Five strictly correlated electrons in a row of three model atoms

On a continuous line, the density ρ is a sum of normalized peaks, with weights 1 for exp(−|x|), 2 for exp(−|x − 5|) and 2 for exp(−2|x − 8|). Pairs at distance d repel with w = exp(−d/4). V is the least mean repulsion of any plan, a joint distribution of the five positions with density ρ.

Bounds on the repulsion are rounded outwards (lower ones down, upper ones up), but the terms of a sum to the nearest. Gaps come from the printed numbers.

Let N(x) be the mean number to the left of x. For falling, convex w, Seidl's plan is optimal (Colombo, De Pascale and Di Marino): draw t uniformly from (0, 1), and put the electrons where N(x) = t, t + 1, t + 2, t + 3 and t + 4. It keeps the count in every interval as steady as whole numbers allow. Here the electrons' territories meet at x = 2.15, 5.00, 7.00 and 8.02.

To bound its energy, cut t into K equal slices. Since w is convex, a pair's mean repulsion in a slice is at least w at its mean distance (Jensen), and at most the chord of w there, drawn across all distances that the positions' ranges allow (w at the least, if they are unbounded). For K = 5, with the chords from unrounded positions:
t | ranges of the positions | mean positions | repulsion ≥ | ≤
0 to 0.2 | −∞ to −0.93, 2.15 to 3.47, 5.00 to 5.22, 7.00 to 7.39, 8.02 to 8.14 | −1.93, 2.89, 5.11, 7.21, 8.08 | 0.2997 + 0.1720 + 0.1018 + 0.0819 + 0.5741 + 0.3396 + 0.2732 + 0.5916 + 0.4759 + 0.8045 ≥ 3.714 | 4.019
0.2 to 0.4 | −0.93 to −0.24, 3.47 to 4.10, 5.22 to 5.50, 7.39 to 7.63, 8.14 to 8.29 | −0.543, 3.815, 5.356, 7.513, 8.210 | 0.3364 + 0.2288 + 0.1335 + 0.1121 + 0.6803 + 0.3967 + 0.3333 + 0.5832 + 0.4899 + 0.8401 ≥ 4.134 | 4.154
0.4 to 0.6 | −0.24 to 0.20, 4.10 to 4.50, 5.50 to 5.88, 7.63 to 7.79, 8.29 to 8.50 | −0.015, 4.313, 5.683, 7.714, 8.385 | 0.3389 + 0.2406 + 0.1448 + 0.1225 + 0.7100 + 0.4273 + 0.3613 + 0.6018 + 0.5089 + 0.8456 ≥ 4.301 | 4.315
0.6 to 0.8 | 0.20 to 0.84, 4.50 to 4.78, 5.88 to 6.42, 7.79 to 7.92, 8.50 to 8.86 | 0.491, 4.645, 6.138, 7.860, 8.658 | 0.3540 + 0.2437 + 0.1585 + 0.1298 + 0.6885 + 0.4476 + 0.3667 + 0.6502 + 0.5326 + 0.8191 ≥ 4.390 | 4.411
0.8 to 1 | 0.84 to 2.15, 4.78 to 5.00, 6.42 to 7.00, 7.92 to 8.02, 8.86 to ∞ | 1.4169, 4.8945, 6.7214, 7.9743, 9.4134 | 0.4192 + 0.2655 + 0.1941 + 0.1355 + 0.6334 + 0.4630 + 0.3231 + 0.7311 + 0.5102 + 0.6978 ≥ 4.372 | 4.739

Averaging over the slices, with the last upper bound standing for V in gap/V:
K | V ≥ | V ≤ | gap/V | time
1 | 4.16 | 6.15 | 47% | 0.01 s
2 | 4.17 | 4.73 | 13% | 0.02 s
5 | 4.1822 | 4.3276 | 3.5% | 0.04 s
20 | 4.1878 | 4.2103 | 0.54% | 0.1 s
100 | 4.1891 | 4.1924 | 0.079% | 0.6 s
500 | 4.18934 | 4.18987 | 0.013% | 3 s

The dual certificate is the Kantorovich potential u, whose slope at x is the leftward force from the other electrons when one is at x. With u(−∞) = 0, uncertified and from unrounded positions:
x | ρ | N(x) | the others | u′ | u
−3 | 0.025 | 0.025 | 2.4, 5.0, 7.1, 8.0 | 0.13 | 0.55
−2 | 0.069 | 0.069 | 2.7, 5.1, 7.2, 8.1 | 0.17 | 0.70
−1 | 0.19 | 0.186 | 3.4, 5.2, 7.4, 8.1 | 0.19 | 0.88
0 | 0.51 | 0.507 | 4.3, 5.7, 7.7, 8.4 | 0.21 | 1.09
1 | 0.20 | 0.834 | 4.8, 6.5, 7.9, 9.0 | 0.24 | 1.31
2 | 0.12 | 0.982 | 5.0, 7.0, 8.0, 10.2 | 0.28 | 1.57
3 | 0.16 | 1.110 | −1.5, 5.1, 7.2, 8.1 | 0.22 | 1.79
4 | 0.38 | 1.359 | −0.3, 5.4, 7.6, 8.3 | 0.28 | 2.04
5 | 1.0 | 1.999 | 2.1, 7.0, 8.0, 12.3 | 0.19 | 2.32
6 | 0.41 | 2.649 | 0.3, 4.6, 7.8, 8.6 | 0.05 | 2.37
7 | 0.41 | 3.000 | 2.1, 5.0, 8.0, 12.8 | 0.03 | 2.45
8 | 2.0 | 3.950 | 1.7, 5.0, 6.9, 9.6 | −0.19 | 2.37
9 | 0.29 | 4.846 | 1.1, 4.8, 6.6, 7.9 | −0.45 | 1.92
10 | 0.043 | 4.975 | 1.9, 5.0, 6.9, 8.0 | −0.37 | 1.51

Moving the peaks, with their shapes fixed (K = 200):
centres | V ≥ | V ≤
0, 2.5, 4 | 5.7651 | 5.7673
0, 3.75, 6 | 4.9014 | 4.9033
0, 7.5, 12 | 3.1759 | 3.1770
0, 10, 16 | 2.54758 | 2.54846